Anticommutation bounds for the Γ model on a 15-site fragment of the honeycomb lattice

With Pauli matrices X, Y, Z on 15 sites, H is the sum of
−YᵢZⱼ − ZᵢYⱼ on i–j = 3–7, 4–8, 5–9, 10–11, 14–15
−XᵢZⱼ − ZᵢXⱼ on i–j = 2–4, 5–6, 8–11, 9–12
−XᵢYⱼ − YᵢXⱼ on i–j = 1–2, 3–4, 7–10, 8–9, 11–14, 12–13
Bound its lowest eigenvalue E₀.

Bounds, including those on the stars' eigenvalues, are rounded outwards (lower ones down, upper ones up). Percentages come from the printed bounds.

The 30 terms alone give E₀ ≥ −30×1 = −30. If strings P anticommute in pairs, (Σ cP)² = Σ c². Split H into such groups, and add up their minima:
  −Y₃Z₇ − X₃Y₄ ≥ −√2
  −Z₃Y₇ − Y₃X₄ ≥ −√2
  −Y₄Z₈ − X₈Z₁₁ − Y₈X₉ ≥ −√3
  −Z₄Y₈ − Z₈X₁₁ − X₈Y₉ ≥ −√3
  −Y₅Z₉ − Z₅X₆ ≥ −√2
  −Z₅Y₉ − X₅Z₆ ≥ −√2
  −Y₁₀Z₁₁ − Y₇X₁₀ ≥ −√2
  −Z₁₀Y₁₁ − X₇Y₁₀ ≥ −√2
  −Y₁₄Z₁₅ − Y₁₁X₁₄ ≥ −√2
  −Z₁₄Y₁₅ − X₁₁Y₁₄ ≥ −√2
  −X₂Z₄ − X₁Y₂ ≥ −√2
  −Z₂X₄ − Y₁X₂ ≥ −√2
  −X₉Z₁₂ − X₁₂Y₁₃ ≥ −√2
  −Z₉X₁₂ − Y₁₂X₁₃ ≥ −√2
So E₀ ≥ −12×√2 − 2×√3 ≥ −20.435.

Halving some terms between two groups does better:
  −Y₃Z₇ − X₇Y₁₀ ≥ −√2
  −Z₃Y₇ − X₃Y₄ ≥ −√2
  −Y₄Z₈ − X₂Z₄ − Y₃X₄ ≥ −√3
  −Z₄Y₈ − Z₈X₁₁ − X₈Y₉ ≥ −√3
  −0.5Y₅Z₉ − X₅Z₆ ≥ −√1.25
  −0.5Y₅Z₉ − Z₅X₆ ≥ −√1.25
  −Z₅Y₉ − Z₉X₁₂ − Y₈X₉ ≥ −√3
  −Y₁₀Z₁₁ − Y₇X₁₀ ≥ −√2
  −Z₁₀Y₁₁ − X₈Z₁₁ − X₁₁Y₁₄ ≥ −√3
  −Y₁₄Z₁₅ − 0.5Y₁₁X₁₄ ≥ −√1.25
  −Z₁₄Y₁₅ − 0.5Y₁₁X₁₄ ≥ −√1.25
  −0.5Z₂X₄ − X₁Y₂ ≥ −√1.25
  −0.5Z₂X₄ − Y₁X₂ ≥ −√1.25
  −0.5X₉Z₁₂ − X₁₂Y₁₃ ≥ −√1.25
  −0.5X₉Z₁₂ − Y₁₂X₁₃ ≥ −√1.25
So E₀ ≥ −3×√2 − 4×√3 − 8×√1.25 ≥ −20.116.

Or split H into stars, each with half of each of one site's bonds. Their lowest eigenvalues are at least −1 for {1,6,13,15}, −1.367 for {2,3,5,7,10,12,14} and −1.708 for {4,8,9,11}, so E₀ ≥ −20.401.

From above, take a stabilizer state with Y₃Z₇ = Z₃Y₇ = Y₄Z₈ = Z₄Y₈ = Z₅Y₉ = Y₁₀Z₁₁ = Z₁₀Y₁₁ = Y₁₄Z₁₅ = Z₁₄Y₁₅ = Z₅X₆ = X₁Y₂ = Y₁X₂ = X₁₂Y₁₃ = Y₁₂X₁₃ = +1. The other 16 terms average 0, as each anticommutes with one of these (Y₅Z₉ with Z₅X₆, X₂Z₄ with Y₄Z₈, Z₂X₄ with Y₄Z₈, X₅Z₆ with Z₅Y₉, X₈Z₁₁ with Y₄Z₈, Z₈X₁₁ with Z₄Y₈, X₉Z₁₂ with Z₅Y₉, Z₉X₁₂ with Z₅Y₉, …). So E₀ ≤ −14×1 = −14.

A Lanczos vector on 32,768 states certifies E₀ ≤ −17.79137. Relative to that upper bound, the groups are 13% off, the stars 15% and the stabilizer state 21%. A moment bound minimizes ⟨H⟩ requiring only ⟨O†O⟩ ≥ 0, for O in the span of 1 and:
  the 45 single Paulis (945 moments after symmetry, 0.3 s): no gain over −30
  the 30 terms, knowing only which anticommute (Lovász): E₀ ≥ −20.021, 13% off
  the terms, with their true products (408 moments): E₀ ≥ −20.021, 13% off

Uncertified means of each type of term:
term | Lovász | last relaxation | a ground state
YZ | 0.674 | 0.674 | 0.592
ZY | 0.674 | 0.674 | 0.583
XZ | 0.594 | 0.594 | 0.520
ZX | 0.594 | 0.594 | 0.535
XY | 0.711 | 0.711 | 0.655
YX | 0.711 | 0.711 | 0.629